Two-orbital bosons with pair exchange on the chain with third neighbours at filling 2

Each site of the infinite chain with third neighbours (short bonds join i to i + 1, and long bonds i to i + 3) holds any number of bosons a and b, with n = n_a + n_b. A site has 2 short bonds and 2 long bonds.
H = −Σ_short K_ij − 0.1 Σ_long K_ij + Σ u_i, with K_ij = a_i†a_j + b_i†b_j + h.c. and u = (33/2)n(n − 1) − (3/2)(a†² + b†²)(a² + b²).
Bound e, the lowest energy per site at mean density ⟨n⟩ = 2.

Bounds and percentage ranges are rounded outwards (lower ends down, upper ends up). Gaps and other percentages come from the printed numbers.

Anderson's bound writes H as a sum of overlapping cluster Hamiltonians h, each at least its lowest level. A chemical potential handles the density: replacing u by v = u − 30n shifts e by −60. Each h conserves N = Σ n, so small N can be diagonalized (levels at or near the minimum are rounded down, to certified floors). For the tail of large N, h is bounded by a sum of one-site floors, since ±K_ij ≤ n_i + n_j, and (a†² + b†²)(a² + b²) ≤ n² gives u ≥ −(33/2)n + 15n².
A short bond has h = −K₁₂ + (5/11)(v₁ + v₂). For N = 0…4 the lowest levels are 0, −14.636, −27.59, −30.208, −30.5406. For whole n the floor is (75/11)n² − (487/22)n ≥ 10n − 37 on each end, so h ≥ 10N − 74, which is at least −24 from N = 5 on.
A long bond has 0.1 times the h of a short bond.
So e ≥ 60 − 30.5406 − 3.0541 ≥ 26.405.

Trial states bound e from above. The best Gutzwiller product of one-site states that was found has n = 2. On-site energy 27 and hopping 0 give, allowing 0.001 for rounding errors, e ≤ 27.001. Products of clusters of 2 sites, holding 1/2 of the short bonds, give 26.879. A pair gas starts from n = 2 everywhere, each site in its lowest state, with energy 27. Exciting a bond to the normalized first-order correction to its two sites costs Δ = 33, with matrix element τ = 2√2 and 0.2√2 on short and long bonds. Let ψ be the square root of a distribution that excites disjoint bonds with weight y² each, y = 0.084 and 0.0083. As ψ ≥ 0 and no off-diagonal element of H is positive, other hops can be dropped, and a bond that is excited with probability w adds at most w(Δ − 2τ/y). The monomer–dimer recursion gives w ≥ 0.006908 and 0.00006698. With 1 and 1 bonds per site that adds at most −0.239, so e ≤ 26.761. Matrix-product states of bond dimension 2, 4 and 8 give 26.937, 26.816 and 26.755.

In the table, a cluster's bonds first have equal weights within a class, each with its share of its ends. Then each u, n and bond gets its own weight. The chemical potential is optimized for every entry. Sectors up to the listed N are certified one by one, on symmetric states, which hold the lowest level by Perron–Frobenius. Gaps from the reweighted bounds to 26.755 are relative to T = 0.497, the size of the hopping energy in the matrix-product state.
clusters | sites | N ≤ | states in the largest sector | e ≥ (equal) | e ≥ (reweighted) | gap | seconds
bonds | 2, 2 | 18 | 670 | 26.405 | 26.405 | 70% | 0.7
pairs of adjacent bonds of one class | 3, 3 | 9 | 1036 | 26.601 | 26.671 | 17% | 0.8
4-rings | 4, 4 | 12 | 25236 | 26.615 | 26.699 | 11% | 10
4 consecutive sites | 4 | 12 | 25236 | 26.673 | 26.699 | 11% | 9

Once averaged over the lattice's symmetries, a state has the same ⟨n⟩, ⟨u⟩ and ⟨K⟩ throughout each class, and reweighting exploits that. The optimum of the equally weighted 4 consecutive sites has these uncertified averages:
part | averages | its best share of the class's u or K
α: 2 sites of degree 2 | ⟨n⟩ = 2.00, ⟨u⟩ = 27.43 | 0.19
β: 2 sites of degree 2 | ⟨n⟩ = 2.00, ⟨u⟩ = 27.24 | 0.81
2 short bonds α–β | ⟨K⟩ = 0.68 | 0.55
1 long bond α–α | ⟨K⟩ = 0.28 | 1.00
1 short bond β–β | ⟨K⟩ = 0.55 | 0.45
After reweighting, ⟨u⟩ = 27.31 on sites, ⟨K⟩ = 0.56 on short bonds and ⟨K⟩ = 0.56 on long bonds. Leaving the weights of n, of u or of the bonds unoptimized gives 26.684, 26.679 or 26.686. With all weights free, also making equivalent sites agree on every P(n) up to n = 5 adds nothing visible. At the reweighted optimum (26.699) the 4-site cluster has N = 8, and P(n) ≈ <0.001, 0.010, 0.981, 0.009, <0.001, … on a site of degree 2, against <0.001, 0.008, 0.985, 0.007, <0.001, … in the matrix-product state. Thus 26.699 ≤ e ≤ 26.755, and the Gutzwiller bound is too high by 49% to 61% of T.

With the hopping scaled by s, using reweighted pairs of adjacent bonds of one class (the Gutzwiller bound stays at 27.001):
s | e ≥
1/4 | 26.981
1/2 | 26.922
3/4 | 26.820
5/4 | 26.471
3/2 | 26.214
2 | 25.515
As e is concave in s, the true hopping energy at s = 1 is at least (26.214 − 26.755)/0.5 = −1.082 and at most (26.755 − 26.922)/0.5 = −0.334.